Relaxation rate of a kinetically constrained three-state chain

In equilibrium the sites of an infinite chain independently hold 0, 1 or 2, with probabilities 1/6, 1/2 and 1/3. Site i is redrawn at rate 1 in the surroundings 0·1, 1·0, 1·1, 2·1 (the dot is site i), and is frozen otherwise. Bound the generator's gap Δ.

All bounds are rounded outwards (lower ones down, upper ones up). The percentage width comes from the printed bounds, as does the percentage after “at least”, which is rounded down.

Minus the generator is H = Σhᵢ, where hᵢ = g(1 − average over site i), and the rate g depends on the context, which is written with a dot for that site. A site with 1 on its right is always mobile, so that string can spread to free any site, and only constants are invariant.

On 2 free sites (in parentheses) between fixed ones, the slowest blocks of H are
0(00,01,02,10,11,12,20,21,22)1 (and 1 more with this spectrum): [[5,−3,−2,0,0,0,0,0,0], [−1,8,−2,0,−3,0,0,−2,0], [−1,−3,4,0,0,0,0,0,0], [0,0,0,5,−3,−2,0,0,0], [0,−1,0,−1,6,−2,0,−2,0], [0,0,0,−1,−3,4,0,0,0], [0,0,0,0,0,0,5,−3,−2], [0,−1,0,0,−3,0,−1,7,−2], [0,0,0,0,0,0,−1,−3,4]]/6, characteristic polynomial x(x − 1)⁴(2x² − 4x + 1)², eigenvalues 0, (2 − √2)/2 (×2), 1 (×4), (2 + √2)/2 (×2)
1(00,01,10,11,12,20,21)0: [[5,0,−3,0,0,−2,0], [0,5,0,−3,0,0,−2], [−1,0,8,−3,−2,−2,0], [0,−1,−1,6,−2,0,−2], [0,0,−1,−3,4,0,0], [−1,0,−3,0,0,4,0], [0,−1,0,−3,0,0,4]]/6, characteristic polynomial x(x − 1)²(6x² − 12x + 5)(2x² − 4x + 1), eigenvalues 0, (2 − √2)/2, (6 − √6)/6, 1 (×2), (6 + √6)/6, …

Upper bounds. A test function Σₓe^(ikx)uₓ gives Δ ≤ f/S, its Dirichlet form over its variance, per site. Below, [w] is 1 where the string w occurs and 0 elsewhere. For u = [222] at k = 0, f sums probability × rate × |change|² over one direction of each move that contributes: 22(2→0)1 1/54 × 1/6 × 1; 22(2→1)1 1/54 × 1/2 × 1. S is the Fourier sum of the covariances at all distances. The best few distinct bounds from each length of string, with k the best multiple of π/2 or π/3 for each u:
u | mean | covariance at distance 0, 1, … | k | S | f | Δ ≤
[0] | 1/6 | 5/36 | 0 | 5/36 | 35/432 | 7/12
[02] | 1/18 | 17/324, −1/324 | π | 19/324 | 1/54 | 6/19
[22] | 1/9 | 8/81, 2/81 | 0 | 4/27 | 1/27 | 1/4
[122] | 1/18 | 17/324, −1/324, −1/324 | π/2 | 19/324 | 1/54 | 6/19
[222] | 1/27 | 26/729, 8/729, 2/729 | 0 | 46/729 | 1/81 | 9/46
Optimizing u on 1, 2, 3, 4, 5 sites (2, 6, 18, 54, 162 parameters, 0.2 s) gives Δ ≤ 7/12, 0.218, 0.125, 0.0921, 0.0750 at k = 0.

Lower bounds. Let εₘ be the least nonzero level of m consecutive terms with the worst fixed boundary. Terms more than 1 apart commute, so their products are ≥ 0, and ‖h‖ ≤ 1. Squaring the block and adding its translates, as Knabe did, then gives Δ ≥ (mεₘ − 1)/(m − 1), which no length below makes positive. More flexibly, a semidefinite program makes Σᵢⱼhᵢhⱼ/(m − |i − j|) − γΣhᵢ/m + Y⊗1 − 1⊗Y ≥ 0 on the block, where Y acts on the excited states of m − 1 terms, within each class of strings that they connect. Over all translates Y cancels and only distant products are missing, so H² ≥ γH and Δ ≥ γ.
m | largest matrix | εₘ ≥ | that boundary | unknowns in Y | γ | seconds
2 | 9 | 0.2928 | 0…1 | 12 | fails (≈ −0.32) | 0.03
3 | 27 | 0.1453 | 0…1 | 161 | fails (≈ −0.026) | 0.1
4 | 81 | 0.1007 | 0…1 | 1660 | 0.0158 | 3
5 | 243 | 0.0794 | 0…1 | – | not run | 0.2

What mattered at m = 4. Each version of that inequality is limited by a worst block state (uncertified), whose products at distance 0, 1, … add up to about the best γ, in units of its energy. With Y = 0 it has 14, 35, 36, 15% of its energy on successive terms (averaged over degenerate states), whereas Y forces equal shares.
version | % of its energy in the leading contexts | products by distance | γ
Y = 0 | 2·1: 50, 0·1: 46, 1·1: 4, the rest: <1 | 1.000, −1.265, 0.111, 0.005 | none
no products beyond distance 1 | 2·1: 52, 0·1: 24, 1·1: 20, 1·0: 4 | 1.000, −1.163 | none
full | 2·1: 60, 0·1: 27, 1·1: 11, 1·0: 2 | 1.0000, −1.0819, 0.0891, 0.0086 | 0.0158

So 0.0158 ≤ Δ ≤ 0.0750, a width of 79% of the upper bound. The level ε₅ exceeds Δ by at least 5.8%.